The valence population of B in HBF⁺ from energy bounds alone

HBF⁺ is linear, in the order H–B–F along z. It has B–H = 1.19 Å and B–F = 1.22 Å. Ĥ is the Coulomb Hamiltonian of 10 electrons (4 more are frozen) in 9 orbitals: 3σ² 4σ² 1π⁴ 5σ² of Hartree–Fock (RHF) in cc-pVDZ, and the 4 virtual combinations closest to the STO-3G space. Its rounded integrals define a finite-basis problem, not the continuum one. Energies are in mEh, with totals counted from E(RHF) = −124.406 Eh. The Fock levels are 3σ −2032 (81% on F), 4σ −1168 (88% on F), 1π −1057 (89% on F), 5σ −974 (56% on B), 2π −125 (89% on B), 6σ 59 (55% on B) and 7σ 611 (58% on B). Percentages are uncertified weights of orbitals on atoms and, below, of vectors in excitations i → a of the RHF determinant (only the largest are listed).

ψ is the lowest of 1436 ¹A₁ states (in C₂v), and A is the valence population of B, the number of electrons in its atomic orbitals. Operators are projected on these states. Atomic orbitals are the valence STO-3G functions, projected on the active orbitals and Löwdin-orthogonalized. Enclose ⟨A⟩ in ψ from the concavity of the lowest energy of Ĥ + λA, using a sharp floor under the second level and these trial states, found anew at each λ in fixed orbitals: configuration interaction truncated by excitation rank. Bounds are rounded outwards. Widths are taken from the printed bounds; other table entries, intermediate steps and diagnostics use unrounded values.

As exceptions, the worked example's bounds on ⟨A⟩, its δ, each λ* and ratios quoted in the text come from the printed numbers. The Ritz bound U is rounded up, and Temple's L down.

Shell by shell, RHF gives 2×0.1924 (3σ) + 2×0.1156 (4σ) + 4×0.1075 (1π) + 2×0.5652 (5σ) ≈ 2.176. A's spectrum lies between A₋ = 0 and A₊ = 8. With ψ as a trial state, the lowest ¹A₁ level of Ĥ + λ(A − 2.18) obeys E₀(λ) ≤ E₀(0) + λ(⟨A⟩ − 2.18). So ⟨A⟩ is enclosed by a Ritz bound U ≥ E₀(0) and Temple's L = E − σ²/(β − E) ≤ E₀(±λ), where E and σ are a trial state's mean energy and spread. β is the second level (at λ = 0, 91% 1π → 2π) rounded down, and is proved by an untimed Cholesky factorization after lifting the lowest state. λ is in mEh.

CISDT (298 functions) has U = −70.8. At λ = 100, L = −71.42 − 60.112²/(434 + 71.42) ≈ −78.6, so ⟨A⟩ ≥ 2.18 + (−78.6 + 70.8)/100 ≈ 2.10. At λ = −100, L = −89.69 − 84.440²/(336 + 89.69) ≈ −106.5, so ⟨A⟩ ≤ 2.18 + (−70.8 + 106.5)/100 ≈ 2.54.
λ | E | σ | β | L | ⟨A⟩
−500 | −365.8 | 121 | −29 | −409.3 | ≤ 2.86
−200 | −128.6 | 94.3 | 266 | −151.2 | ≤ 2.59
−100 | −89.7 | 84.4 | 336 | −106.5 | ≤ 2.54
−50 | −77.8 | 78.5 | 365 | −91.7 | ≤ 2.60
−20 | −73.0 | 74.6 | 382 | −85.3 | ≤ 2.91
0 | −70.8 | 72.1 | 392 | −82.1 | –
20 | −69.4 | 69.5 | 401 | −79.7 | ≥ 1.73
50 | −68.8 | 65.7 | 415 | −77.7 | ≥ 2.04
100 | −71.4 | 60.1 | 434 | −78.6 | ≥ 2.10
200 | −90.5 | 54.0 | 464 | −95.8 | ≥ 2.05
500 | −249.3 | 73.9 | 481 | −256.9 | ≥ 1.80

Summed over excited states, the uncertified curvature −E₀″(0) is χ = 2×0.384²/578 (73% 1π → 2π) + 2×0.375²/702 (87% 5σ → 6σ) + 2×0.266²/828 (57% 4σ → 6σ) + 2×0.328²/1108 (42% 5σ → 7σ) + … ≈ 0.00195. If the uncertainty δ = U − L(0) = 11.3 and χ stayed constant, ±λ would give a width of 2δ/λ + χλ, which is least, 0.42, at λ* = √(22.6/0.00195) ≈ 110. Of the actual 0.44, rounding aside, about 49% comes from the errors of L, 45% from curvature and the rest from the error of U. Upper bounds E cannot replace L: doing so at λ = ±2 would claim [2.2681, 2.2720], and miss the true 2.2748.

For each trial space, trying round λ in a range set by λ*, the excitation gap and A's spread, and with the width in units of 0.0985, the distance from RHF's 2.1763 to the uncertified true 2.2748:
trial | dimension | ms each | δ | λ* | best λ tried | lower | upper | width
RHF | 1 | <0.1 | 370 | 620 | 500, −200 | 0.2 | 5.9 | 58
CISD | 78 | 0.8 | 41 | 210 | ±200 | 1.83 | 2.72 | 9.0
CISDT | 298 | 5 | 11 | 110 | ±100 | 2.10 | 2.54 | 4.5
CISDTQ | 751 | 51 | 1.7 | 42 | ±50 | 2.19 | 2.37 | 1.8
CISDTQ5 | 1163 | 180 | 0.10 | 10 | ±10 | 2.255 | 2.296 | 0.42
CISDTQ56 | 1380 | 400 | 0.016 | 4.1 | ±5 | 2.266 | 2.283 | 0.17

From CISDT to CISDTQ56, δ shrinks 690-fold and the width 26-fold. The RHF value, 2.1763, is first excluded by CISDTQ, and CISDTQ56 proves that correlation in this space raises ⟨A⟩ by 0.089 to 0.107. The net charge on B, 3 − ⟨A⟩, lies in [0.717, 0.734]. Of the uncertified shift, 0.0985, changes of occupation (chiefly 4σ −0.014, 1π −0.042, 5σ −0.026, 2π +0.049 and 6σ +0.025) supply 0.0430. The other 0.0555 is off-diagonal, A_pq times the density matrix, with its largest terms from 1π–2π (4×0.310×0.0581 ≈ 0.072) and 5σ–7σ (2×0.346×(−0.0179) ≈ −0.012).

Varying B–F, with new orbitals but λ kept near its best value above, CISDTQ56 gives:
B–F | RHF value | β − U | δ | λ | lower | upper
1.10 Å | 2.258 | 548 | 0.012 | ±5 | 2.338 | 2.354
1.22 Å | 2.176 | 464 | 0.016 | ±5 | 2.266 | 2.283
1.40 Å | 2.084 | 365 | 0.015 | ±5 | 2.186 | 2.203
1.60 Å | 2.029 | 283 | 0.0095 | ±2 | 2.137 | 2.151
2.00 Å | 2.053 | 178 | 0.00088 | ±2 | 2.1417 | 2.1459

So ⟨A⟩ falls at each step up to 1.60 Å.